Weighted clusters for the spin-3/2 Heisenberg model on the simple cubic lattice

Spins 3/2 sit on the infinite simple cubic lattice. Its 3D cell has one site (A), and A(1,0,0) is A shifted by (1,0,0) cells. Each cell's three bonds are equivalent, with J = 1: A–A(1,0,0), A–A(0,1,0), A–A(0,0,1).
H = Σ J Sᵢ·Sⱼ counts each bond once, with ħ = 1. Bound the ground-state energy per site, e.

Bounds are rounded outwards (lower ones down, upper ones up), and a tiny safety margin can shift even round values. Gaps and percentages come from the printed numbers.

Let c be the mean of ⟨S·S⟩ over the bonds. Then e = 3c. Adding angular momenta shows 6c ≥ −15 on a six-arm star (A, A(1,0,0), A(−1,0,0), A(0,1,0), A(0,−1,0), A(0,0,1), A(0,0,−1)). Multiplying by 0.5 gives e ≥ −7.5000.

Any state bounds e from above. These repeat a unit along the given cell vectors, perhaps with commuting or disjoint gates on top, so that interval arithmetic can evaluate them on the infinite lattice.
optimized unit | repeated by | e ≤
two unentangled spins | (1,1,0) (1,0,1) (0,1,1) | −6.75 + 10⁻⁶
two spins with 6 commuting gates exp(−iθSᶻSᶻ), one a bond, in local axes | (1,1,0) (1,0,1) (0,1,1) | −7.1352
one 8-site cluster | (2,0,0) (0,2,0) (0,0,2) | −6.9563
one 8-site cluster joined by four 2-site gates | (2,0,0) (0,2,0) (0,0,2) | −7.0288

For Anderson's cluster bound, spread one cell's total coupling, 3 for c, over the matching terms in a cluster, to make an operator W. Averaged over its symmetry copies, ⟨W⟩ = e in the ground state, so e ≥ λ for its lowest eigenvalue λ. The weights can be tuned, and other terms added with weights that cancel over equivalent places, since neither changes that average. These are five of 13 clusters tried with tuned weights, each the best trade-off of bound and simplicity in its size range, except IV, picked as a weaker contrast:
I, A with two of its six neighbours: A, A(−1,0,0), A(1,0,0)
II, A with four of its six neighbours: A, A(0,1,0), A(0,−1,0), A(0,0,1), A(0,0,−1)
III, A with five of its six neighbours: A, A(−1,0,0), A(0,1,0), A(0,−1,0), A(0,0,1), A(0,0,−1)
IV, a bond with two of its ten neighbours and two further sites: A, A(1,0,0), A(−1,0,0), A(2,0,0), A(−2,0,0), A(3,0,0)
V, A with its six neighbours: A, A(1,0,0), A(−1,0,0), A(0,1,0), A(0,−1,0), A(0,0,1), A(0,0,−1)

The table has certified lower bounds on e, with the number of free weights in brackets. The gap is from a row's best bound to the best trial state's energy, relative to that energy's magnitude, 7.1352.
cluster | sites | bonds | equal weights | tuned weights | added pair terms | added four-site terms | gap | seconds
I | 3 | 2 | −9.0001 | none free | none free | not run | 26% | <0.1
II | 5 | 4 | −7.8751 | none free | none free | none free | 10% | <0.1
III | 6 | 5 | −7.6501 | −7.6501 (1) | −7.6501 (4) | −7.6501 (7) | 7.2% | 0.3
IV | 6 | 5 | −8.8543 | −8.6968 (2) | −8.6965 (8) | −8.6965 (14) | 22% | 0.6
V | 7 | 6 | −7.5001 | none free | none free | not run | 5.1% | 0.2
The 5 sites of II beat the 6 of IV by 0.8214.

Number the sites of V from 1 to 7. Equal weights put 0.5 for c on 1–2, 1–3, 1–4, 1–5, 1–6, 1–7. For total Sᶻ = 11/2, 13/2, 15/2, 17/2, 19/2, W's lowest levels are −7.5000, −7.5000, −7.5000, −3.2500, 1.5000, and no other sector goes below the least of them. Interval Cholesky factorization proves W ≥ −7.5001, so e ≥ −7.5001.

No cluster here improves on the −7.5000 worked out above. So −7.5000 ≤ e ≤ −7.1352, which is 0.3852 to 0.7500 below the unentangled state's −6.75. Quantum Monte Carlo on 1000 sites at temperature 1/20 gives an uncertified −7.1936 ± 0.0011, 84% of the way from the lower bound to the upper.